Is there a complete gap above band 6 of a simple cubic lattice with space group Pm3̄n?

An atom in the infinite continuum has H = −∇² + V with

V = −(cos 2x + cos 2y + cos 2z) − 1.5 (cos 2x cos y − cos 2x cos z + cyclic).

Lengths are in units of a/2π and energies of (2πħ/a)²/2m, for a cube of side a. Reciprocal vectors G = (h, j, l) have integer entries, and |G|² = h² + j² + l². Bound Δ = min E₇(k) − max E₆(k), over the whole Brillouin zone of the primitive cell. “+ cyclic” adds the two images, under x → y → z → x, of all the terms before it in its sum.

Bounds are rounded outwards (lower ones down, upper ones up), and squared distances are rounded up. Percentages and bounds on Δ come from the printed numbers, unless marked “before rounding” or “by slope”.

Term by term V ≥ −(1×3 + 1.5×6) = −12, and subdividing the cell proves V ≥ v = −7.01. Treated as separate oscillators (uncertified), the wells give Δ ≈ 1.2.

well at (in units of π) | per primitive cell | V | curvatures κ | quanta √(2κ) | lowest level
(0, 1/2, 1) | 6 | −7.00 | 8.00, 13.0, 13.0 | 4.00, 5.10, 5.10 | 0.10
(0, 0, 0) | 2 | −3.00 | 4.00, 4.00, 4.00 | 2.83, 2.83, 2.83 | 1.25

Symmetry and time reversal leave 1/48 of the zone, a tetrahedron with corners Γ = (0, 0, 0), X = (1/2, 0, 0), M = (1/2, 1/2, 0) and R = (1/2, 1/2, 1/2), where |k|² ≤ 3/4. Plane waves up to a cutoff give upper bounds. On the rest H(k) ≥ d(G) = (|G| − |k|max)² − 7.01. If every d exceeds 0.4, subtracting Σ V|G⟩⟨G|V/(d − 0.4) over them (Schur) gives a lower matrix, whose levels below 0.4 are lower bounds at every k. Where a coarse search puts the edges, the two matrices give:

G² up to | waves | least d | E₆ at M | E₇ at Γ
3 | 27 | (√4 − 0.866)² − 7.01 ≈ −5.7 | ≤ 0.533, no lower bound | ≤ 0.501, no lower bound
6 | 81 | (√8 − 0.866)² − 7.01 ≈ −3.2 | ≤ −0.297, no lower bound | ≤ 0.264, no lower bound
10 | 147 | (√11 − 0.866)² − 7.01 ≈ −1.0 | ≤ −0.510, no lower bound | ≤ 0.161, no lower bound
16 | 257 | (√17 − 0.866)² − 7.01 ≈ 3.6 | [−0.935, −0.721] | [0.139, 0.152]
22 | 461 | (√24 − 0.866)² − 7.01 ≈ 9.3 | [−0.785, −0.771] | [0.1458, 0.1493]

With 461 waves, the symmetry points and corners show that Δ ≤ 0.15 + 0.785 = 0.935:

k | levels for V = 0 | lower bands, roughly | E₆ | E₇
Γ | 0, 1 (×6) | −1.35, −1.18, −1.18, −0.78, −0.78 | [−0.786, −0.777] | [0.145, 0.150]
X | 1/4 (×2), 5/4 (×8) | −1.26, −1.25, −1.04, −1.04, −0.77 | [−0.786, −0.774] | [0.293, 0.297]
M | 1/2 (×4), 3/2 (×8) | −1.23, −1.11, −1.06, −1.06, −0.99 | [−0.785, −0.771] | [0.304, 0.307]
R | 3/4 (×8) | −1.05, −1.05, −1.05, −1.05, −1.05 | [−1.061, −1.046] | [0.234, 0.236]

In between, use that H(k) − |k|² is affine in k. Cut the domain into eight cells and freeze the six lowest states of each centre. Their top Ritz value is at least E₆ and convex in k, so the corners prove E₆ ≤ −0.667:

corners (worst 6 cells) | top Ritz value there
(1/4, 1/4, 1/4), (1/2, 1/4, 1/4), M, (1/2, 1/2, 1/4) | −0.807, −0.844, −0.667, −0.843
(1/4, 1/4, 0), X, (1/2, 1/4, 0), (1/4, 1/4, 1/4) | −0.744, −0.670, −0.742, −0.768
(1/4, 1/4, 1/4), X, (1/2, 1/4, 0), (1/2, 1/4, 1/4) | −0.797, −0.671, −0.724, −0.830
Γ, (1/4, 0, 0), (1/4, 1/4, 0), (1/4, 1/4, 1/4) | −0.674, −0.727, −0.745, −0.768
(1/4, 1/4, 1/4), (1/2, 1/4, 0), M, (1/2, 1/4, 1/4) | −0.798, −0.724, −0.690, −0.830
(1/4, 0, 0), X, (1/4, 1/4, 0), (1/4, 1/4, 1/4) | −0.727, −0.693, −0.745, −0.768

For E₇, cut the domain afresh, and in each cell add to the lower matrix a large multiple of the projector on the centre's six lowest states. That has rank six, so the least eigenvalue μ is still at most E₇. For any point c, μ − |k − c|² is concave in k, so its least value at the corners bounds the whole cell. With rounded entries this gives E₇ ≥ 0.137:

corners (worst 6 cells) | μ there | c | squared distance to c | least difference
Γ, (1/8, 0, 0), (1/8, 1/8, 0), (1/8, 1/8, 1/8) | 0.138, 0.156, 0.170, 0.179 | (0.01, 0.01, 0.01) | 0.001, 0.014, 0.027, 0.040 | 0.137
(1/8, 0, 0), (1/4, 0, 0), (1/8, 1/8, 0), (1/8, 1/8, 1/8) | 0.156, 0.187, 0.169, 0.178 | (0.12, 0.02, 0.02) | 0.001, 0.018, 0.012, 0.023 | 0.155
(1/8, 1/8, 1/8), (1/4, 0, 0), (1/4, 1/4, 0), (1/4, 1/4, 1/4) | 0.181, 0.173, 0.222, 0.246 | (0.2, 0.05, 0.05) | 0.017, 0.008, 0.045, 0.083 | 0.163
(1/8, 1/8, 0), (1/4, 0, 0), (1/4, 1/4, 0), (1/8, 1/8, 1/8) | 0.170, 0.181, 0.225, 0.179 | (0.17, 0.08, 0.03) | 0.005, 0.014, 0.037, 0.014 | 0.165
(1/4, 0, 0), X, (1/4, 1/4, 0), (1/4, 1/4, 1/4) | 0.181, 0.273, 0.221, 0.236 | (0.25, 0.07, 0.07) | 0.010, 0.073, 0.038, 0.065 | 0.171
(1/4, 1/4, 1/4), (1/2, 1/4, 1/4), M, R | 0.246, 0.283, 0.296, 0.213 | (0.43, 0.43, 0.33) | 0.072, 0.044, 0.119, 0.039 | 0.174

Conversely, E₆ ≥ −0.785 at M and E₇ ≤ 0.1493 at Γ, so Δ ≤ 0.9343. The slack is the distance to that, as a share of its size. Now bisect the worst cell repeatedly, each half keeping its parent's bound if that is better. Here the corner values and distances aren't rounded. For comparison, the last column uses only that √(E + 7.01) has slope at most 1 in k, with at least as many cells.

cells | max E₆ ≤ | min E₇ ≥ | Δ ≥ | slack | time | Δ ≥, by slope
1 + 1 | −0.466 | −0.063 | 0.403 | 57% | 0.2 s | −3.787
8 + 8 | −0.667 | 0.137 | 0.804 | 14% | 1.6 s | −1.451
40 + 8 | −0.730 | 0.137 | 0.867 | 7.2% | 2.8 s | −0.462
200 + 8 | −0.764 | 0.137 | 0.901 | 3.6% | 8.6 s | 0.117

So 0.901 ≤ Δ ≤ 0.9343, and the gap is complete. Before rounding, the cutoff's uncertainty in the two levels behind the upper bound makes up 53% of this interval. Discarding the cells whose bounds rule them out puts the minimum within 0.22 of Γ, up to symmetry. The oscillator estimate is about 1.3 times the gap.

The same proof at other depths gives:

V scaled by | max E₆ | min E₇ | Δ
0.25 | [1.277, 1.279] | [0.713, 0.714] | [−0.566, −0.563]
0.5 | [0.789, 0.803] | [0.609, 0.610] | [−0.194, −0.179]
0.75 | [0.077, 0.089] | [0.429, 0.431] | [0.340, 0.354]
1 | [−0.785, −0.764] | [0.137, 0.1493] | [0.901, 0.9343]

The gap opens between 0.5 and 0.75 times this depth.